From D towards DQG, one inequality at a time: triplet dicyanocarbene (C₃N₂), (6e, 6o)

The model geometry, chosen for the triplet, is linear, with these bond lengths in Å: C1–N1, C3–N2 1.17; C1–C2, C2–C3 1.31. H is the Coulomb Hamiltonian of 6 electrons in the 6 natural orbitals of a ³B₁g CASSCF/cc-pVDZ solution, with 13 inner orbitals (6 ag, 5 b₁u, 1 b₂u, 1 b₃u) kept full. This finite model is defined by its integrals in double precision, and its lower bounds say nothing about the continuum.

Orbitals (D2h labels; main atomic weights):
1 (b₂g), 2 (b₃g): π(C–N); N 2p 52%, C1/C3 2p 48%
3 (b₂u), 4 (b₃u): nonbonding π; N 2p 59%, C2 2p 40%
5 (b₂g), 6 (b₃g): π*(C–N); C1/C3 2p 51%, N 2p 47%

The determinant Φ with occupations |221100⟩ and unpaired spins up lies at −222.3486 hartree. E is H's lowest triplet eigenvalue, in millihartree (mEh) from there, and −E will be called the correlation energy. Starting from the D lower bound, how much does each short violated inequality of type Q or G buy?

Energy bounds are rounded outwards (lower ones down, upper ones up). The gaps and percentages that follow come from the printed numbers.

⟨H⟩ is linear in the one- and two-electron density matrices (the moments), so its minimum under conditions that every state obeys is a lower bound, here certified in interval arithmetic. The minimizing moments are called the optimum. With annihilators a, occupations n = a†a and their total N, ⟨B†B⟩ ≥ 0 for any linear combination B of monomials aa (D), a†a† (Q) or a†a (G). With S_z = S = 1, the sum rules are ⟨X(N↑ − 4)⟩ = ⟨X(N↓ − 2)⟩ = ⟨XS₊⟩ = 0 for X = 1 or a†a.

Full CI (51 ³B₁g functions) gives a state Ψ with the leading weights |221100⟩ 0.902, |121110⟩ 0.024, |211101⟩ 0.024, |111111⟩ 0.011, |212010⟩ 0.0073, |120201⟩ 0.0073 and occupations 1.935, 1.935, 1.003, 1.003, 0.062, 0.062. Ψ proves E ≤ −87.82 and is numerically exact, so a lower bound's gap to that is its own slack. D gives E ≥ −1642.4, a gap of 1770% of the correlation energy, and DQG gives E ≥ −91.75 (4.5%, in 0.3 s). Each step below finds a few monomials that expose a violation in the last optimum, imposes the condition on all their combinations (a small block of its matrix), and minimizes again. Progress is given as a share of the way from D to DQG. Moments are uncertified, and those of the D optimum include the occupations 1.186, 1.186, 1.500, 1.500, 0.314, 0.314.

Step 1. The optimum violates G on orbitals 1, 2 [π(C–N)] and 3, 4 [nonbonding π]. Take B₁ = a†₃↑a₂↑ and B₂ = a†₄↑a₁↑.
rounded mean of | Ψ | D
B₁†B₁ = n₂↑(1−n₃↑) = n₂↑ − n₂↑n₃↑ | 0.026 | −0.395
B₂†B₂ = n₁↑(1−n₄↑) = n₁↑ − n₁↑n₄↑ | 0.026 | −0.395
B₁†B₂ = a†₂↑a₃↑a†₄↑a₁↑ = −a†₂↑a†₄↑a₃↑a₁↑ | −0.001 | 1.185
The last column's −0.395 for B₁ is already impossible, and the cross term makes it worse. For B = B₁ − B₂, ⟨B†B⟩ = −0.395 − 0.395 − 2×1.185 = −3.160, against 0.054 in Ψ. Then E ≥ −1525.2, up by 117.2, and 7.6% of the way.

Step 2. The optimum violates G on orbitals 1, 2 [π(C–N)] and 3, 4 [nonbonding π]. Take B₁ = a†₁↑a₃↑ and B₂ = a†₄↑a₂↑.
rounded mean of | Ψ | after step 1
B₁†B₁ = (1−n₁↑)n₃↑ = n₃↑ − n₁↑n₃↑ | 0.017 | 0.356
B₂†B₂ = n₂↑(1−n₄↑) = n₂↑ − n₂↑n₄↑ | 0.026 | 0.272
B₁†B₂ = a†₃↑a₁↑a†₄↑a₂↑ = a†₃↑a†₄↑a₂↑a₁↑ | 0.001 | −1.610
In the last column the cross term's size exceeds the Cauchy–Schwarz limit √(0.356×0.272) = 0.311. For B = B₁ + B₂, ⟨B†B⟩ = 0.356 + 0.272 − 2×1.610 = −2.592, against 0.045 in Ψ. Then E ≥ −1439.9, up by 85.3, and 13% of the way.

Step 3. The optimum violates G on orbitals 2 [π(C–N)] and 4 [nonbonding π]. For B = a†₂↑a₄↓, B†B = (1−n₂↑)n₄↓ = n₄↓ − n₂↑n₄↓ has the mean 0.001 in Ψ, but −1.023 in that optimum. Then E ≥ −1409.7, up by 30.2, and 15% of the way.

Step 4. The optimum violates G on orbitals 1, 2 [π(C–N)]. For B = a†₂↑a₁↑, B†B = n₁↑(1−n₂↑) = n₁↑ − n₁↑n₂↑ has the mean 0.016 in Ψ, but −0.962 in that optimum. Then E ≥ −1327.5, up by 82.2, and 20% of the way.

Step 5. The optimum violates G on orbitals 1 [π(C–N)], 3, 4 [nonbonding π] and 6 [π*(C–N)]. Take B₁ = a†₁↑a₄↑ and B₂ = a†₃↑a₆↑.
rounded mean of | Ψ | after step 4
B₁†B₁ = (1−n₁↑)n₄↑ = n₄↑ − n₁↑n₄↑ | 0.018 | 0.061
B₂†B₂ = (1−n₃↑)n₆↑ = n₆↑ − n₃↑n₆↑ | 0.026 | 0.043
B₁†B₂ = a†₄↑a₁↑a†₃↑a₆↑ = −a†₃↑a†₄↑a₆↑a₁↑ | 0.005 | −1.000
In the last column the cross term's size exceeds the Cauchy–Schwarz limit √(0.061×0.043) = 0.051. For B = B₁ + B₂, ⟨B†B⟩ = 0.061 + 0.043 − 2×1.000 = −1.896, against 0.054 in Ψ. Then E ≥ −1277.6, up by 49.9, and 24% of the way.

Step 6. The optimum violates G on orbitals 1, 2 [π(C–N)] and 3, 4 [nonbonding π]. Take B₁ = a†₄↑a₂↑ and B₂ = a†₃↑a₁↑.
rounded mean of | Ψ | after step 5
B₁†B₁ = n₂↑(1−n₄↑) = n₂↑ − n₂↑n₄↑ | 0.026 | 0.026
B₂†B₂ = n₁↑(1−n₃↑) = n₁↑ − n₁↑n₃↑ | 0.026 | 0.013
B₁†B₂ = a†₂↑a₄↑a†₃↑a₁↑ = −a†₂↑a†₃↑a₄↑a₁↑ | 0.000 | −0.832
In the last column the cross term's size exceeds the Cauchy–Schwarz limit √(0.026×0.013) = 0.018. For B = B₁ + B₂, ⟨B†B⟩ = 0.026 + 0.013 − 2×0.832 = −1.625, against 0.052 in Ψ. Then E ≥ −1277.2, up by 0.4, and 24% of the way.

Step 7. The optimum violates G on orbitals 1, 2 [π(C–N)] and 3, 4 [nonbonding π]. Take B₁ = a†₃↓a₂↓ and B₂ = a†₄↑a₁↑.
rounded mean of | Ψ | after step 6
B₁†B₁ = n₂↓(1−n₃↓) = n₂↓ − n₂↓n₃↓ | 0.952 | 0.341
B₂†B₂ = n₁↑(1−n₄↑) = n₁↑ − n₁↑n₄↑ | 0.026 | 0.000
B₁†B₂ = a†₂↓a₃↓a†₄↑a₁↑ = −a†₂↓a†₄↑a₃↓a₁↑ | −0.007 | 0.960
In the last column B₂ has a mean square of about zero, which by Cauchy–Schwarz leaves no room for such a cross term. For B = B₁ − B₂, ⟨B†B⟩ = 0.341 + 0.000 − 2×0.960 = −1.579, against 0.992 in Ψ. Then E ≥ −1218.8, up by 58.4, and 27% of the way.

Step 8. The optimum violates Q on orbitals 3, 4 [nonbonding π]. For B = a†₃↑a†₄↓, B†B = (1−n₃↑)(1−n₄↓) = 1 − n₃↑ − n₄↓ + n₃↑n₄↓ has the mean 0.017 in Ψ, but −0.520 in that optimum. Then E ≥ −1212.5, up by 6.3, and 28% of the way.

Step 9. The optimum violates G on orbitals 1, 2 [π(C–N)]. For B = a†₁↑a₂↓, B†B = (1−n₁↑)n₂↓ = n₂↓ − n₁↑n₂↓ has the mean 0.013 in Ψ, but −0.454 in that optimum. Then E ≥ −1202.5, up by 10.0, and 28% of the way.

Step 10. The optimum violates G on orbitals 1, 2 [π(C–N)] and 3, 4 [nonbonding π]. Take B₁ = a†₄↑a₂↓ and B₂ = a†₃↑a₁↓.
rounded mean of | Ψ | after step 9
B₁†B₁ = n₂↓(1−n₄↑) = n₂↓ − n₂↓n₄↑ | 0.017 | −0.029
B₂†B₂ = n₁↓(1−n₃↑) = n₁↓ − n₁↓n₃↑ | 0.017 | −0.049
B₁†B₂ = a†₂↓a₄↑a†₃↑a₁↓ = −a†₂↓a†₃↑a₄↑a₁↓ | 0.003 | −0.472
The last column's −0.049 for B₂ is already impossible, and the cross term makes it worse. For B = B₁ + B₂, ⟨B†B⟩ = −0.029 − 0.049 − 2×0.472 = −1.022, against 0.040 in Ψ. Then E ≥ −1201.6, up by 0.9, and 28% of the way.

Some later steps, taken in the same way:
step | type | the block's lowest eigenvalue | E ≥ | of the way | gap over −E
15 | G | −0.61 | −1083.8 | 36% | 1134%
20 | G | −0.37 | −980.7 | 43% | 1017%
30 | Q | −0.26 | −754.2 | 57% | 759%
40 | G | −0.25 | −648.5 | 64% | 638%

At step 10, withdrawing the block of step 1, 2, 3, 4, 5, 6, 7, 8, 9 or 10 would cost 245.7, 115.1, 0.8, 111.0, 24.3, 3.0, 35.0, 7.2, 4.7 or 0.9 mEh. After step 40, the whole matrices still have an eigenvalue of −0.77 in Q and −1.6 in G.